An acceptor in a spherical valence band under uniaxial strain

The Luttinger parameters are γ₁ = 1 and γ₂ = γ₃ = 0.3. With spin-3/2 matrices J, in effective atomic units, H = 0.875p² − 0.3(p·J)² − 0.25J_z² − 1/r. Enclose E, the lowest level with F_z = L_z + J_z = 5/2 and odd parity, in the 3D continuum.

Bounds are rounded outwards (lower ones down, upper ones up). Gaps and percentages come from the printed numbers.

The bands' inverse masses are 0.4 and 1.6. At p = 0 the states J_z = 3/2, 1/2, −1/2, −3/2 have energies −0.5625, −0.0625, −0.0625 and −0.5625, so the lowest edge is E₀ = −0.5625. The kinetic energy is ½p·Gp for a 12×12 matrix G, whose symmetric choice has eigenvalues −0.2 (×4), 1.3 (×6) and 2.5 (×2). The momenta commute, so 0.6iε_abc J_c can be added to G_ab for free, which makes them 0.4 (×10) and 4 (×2).

The kinetic energy is at least 0.2p², and the sector's lowest Coulomb level has n = 2, so E ≥ −1/(2·0.4·2²) − 0.5625 ≥ −0.8750. From above, the trial function r e^(−λr) with nℓ, m, spin = 2p, 1, 3/2 has ⟨H⟩ = 0.56λ² − 0.5λ − 0.5625, and λ = 0.45 gives E ≤ −0.6741.

To prove E ≥ ε, show that H − ε has no negative eigenvalue. For a share t of the kinetic energy, write H − ε = [t(p² + λ²)/2 − 1/r] + W. The bracket is diagonal in the Sturmians, which are Coulomb functions with the common exponent λ and ⟨1/r⟩ = 1. Its entries are tλn − 1, with n = radial nodes + ℓ + 1, so only the first few are negative. W is a sum of squares ‖Xψ‖². Projecting each Xψ on a few Sturmians can only lower it, and leaves a finite matrix (Bazley–Fox).

Take t = 0.39, λ = 0.99 and ε = −0.7537, so that W = ½p·(G − 0.39)p + diag(0.0000805, 0.5000805, 0.5000805, 0.0000805). Drop the last term, which is positive. Let c₁ to c₆ be ψ's coefficients on (nℓ, m, spin) = (2p, 1, 3/2), (3p, 1, 3/2), (4p, 1, 3/2), (4f, 3, −1/2), (4f, 2, 1/2), (4f, 1, 3/2). The bracket is nonnegative on all others, and on these it gives
  −0.2278c₁² + 0.1583c₂² + 0.5444c₃² + 0.5444c₄² + 0.5444c₅² + 0.5444c₆².
Projected on n ≤ 3, the term in p·(G − t)p adds
  0.6028(c₁ + 0.002737c₂ − 0.3145c₃ + 0.8534c₄ − 0.6968c₅ + 0.3816c₆)²
  + 0.004945(c₂ + (√10/5)c₃ − (12√3/73)c₄ + (12√2/73)c₅ − 0.1273c₆)²
  + 0.002475(c₃)²
  + 0.01353(c₄ − (20√6/133)c₅ + (12√5/133)c₆)²
  + 0.009658(c₅ − 0.1266c₆)²
  + 0.007940(c₆)².
The sum has the diagonal 0.375, 0.163, 0.608, 0.997, 0.849, 0.641. Eliminating c₆ down to c₁ gives the pivots 0.641, 0.808, 0.814, 0.573, 0.163, 0.0076. With no negative pivots, E ≥ −0.7537.

Now every square is projected on n ≤ N + 1 and ℓ ≤ max ℓ + 1. The upper bound is Rayleigh–Ritz's on n ≤ N, with its own λ, and both are checked in interval arithmetic.
N | max ℓ | functions | λ | t | lower | upper | gap/binding | seconds, given λ
2 | 1 | 1 | 1 | 0.37 | −0.758 | −0.674 | 0.63 | 0.1
3 | 2 | 2 | 0.85 | 0.39 | −0.713 | −0.674 | 0.29 | 0.2
4 | 3 | 6 | 0.85 | 0.38 | −0.7001 | −0.6924 | 0.057 | 0.1
6 | 5 | 18 | 0.85 | 0.37 | −0.69697 | −0.69620 | 0.0057 | 0.09
8 | 6 | 34 | 1 | 0.26 | −0.696708 | −0.696561 | 0.0011 | 0.09
11 | 7 | 74 | 1.2 | 0.18 | −0.696637 | −0.6966166 | 1.5e-4 | 0.1
15 | 8 | 122 | 1.5 | 0.11 | −0.6966251 | −0.69662215 | 2.2e-5 | 0.1
21 | 9 | 242 | 1.5 | 0.11 | −0.69662325 | −0.696622953 | 2.2e-6 | 0.3
29 | 11 | 442 | 2 | 0.067 | −0.696623005 | −0.696622984 | 1.6e-7 | 0.7
λ and t are only roughly tuned in each row, so a row can do worse than an earlier bound. The binding energy obeys 0.134122984 ≤ E₀ − E ≤ 0.134123005, and relative gaps use its lower end. The earlier lower bounds fall short of the best upper one by 133% (heaviest mass) and 43% (the worked projection).

Keeping only the lowest angular momenta, at N = 15 and the same λ, with t searched afresh:
max ℓ | its weight in ψ at N = 29 (uncertified) | lower | upper
1 | 0.9115 | −0.773 | −0.674
3 | 0.0861 | −0.6983 | −0.69577
5 | 0.0023 | −0.696652 | −0.696602

The best Ritz function's moments (uncertified), with the first trial's in brackets, are ⟨1/r⟩ ≈ 0.297 (0.225), ⟨r⟩ ≈ 4.38 (5.56), ⟨p²⟩ ≈ 0.411 (0.203), ⟨J_z⟩ ≈ 1.46 (1.50) and ⟨J_z²⟩ ≈ 2.19 (2.25).

Other levels, bounded the same way:
sector | level | lower | upper | level − E ≥ | ≤
F_z = 3/2, even | 1 | −1.26521 | −1.26513 | −0.56859 | −0.56850
F_z = 1/2, even | 1 | −0.90435 | −0.90407 | −0.20773 | −0.20744
F_z = 3/2, odd | 1 | −0.78367 | −0.78366 | −0.08705 | −0.08703

The sector's lowest level of H + gJ_z² is concave in g, and its slope is the mean ⟨J_z²⟩. So the chords between lower bounds at ±g and E ≤ −0.696622984 enclose that mean.
g | lower at g | lower at −g | mean ≥ | ≤
0.07 | −0.544257677 | −0.850864192 | 2.176 | 2.204
0.007 | −0.681282091 | −0.711981903 | 2.1915 | 2.1942
0.0008 | −0.694868826 | −0.698377419 | 2.19269 | 2.19305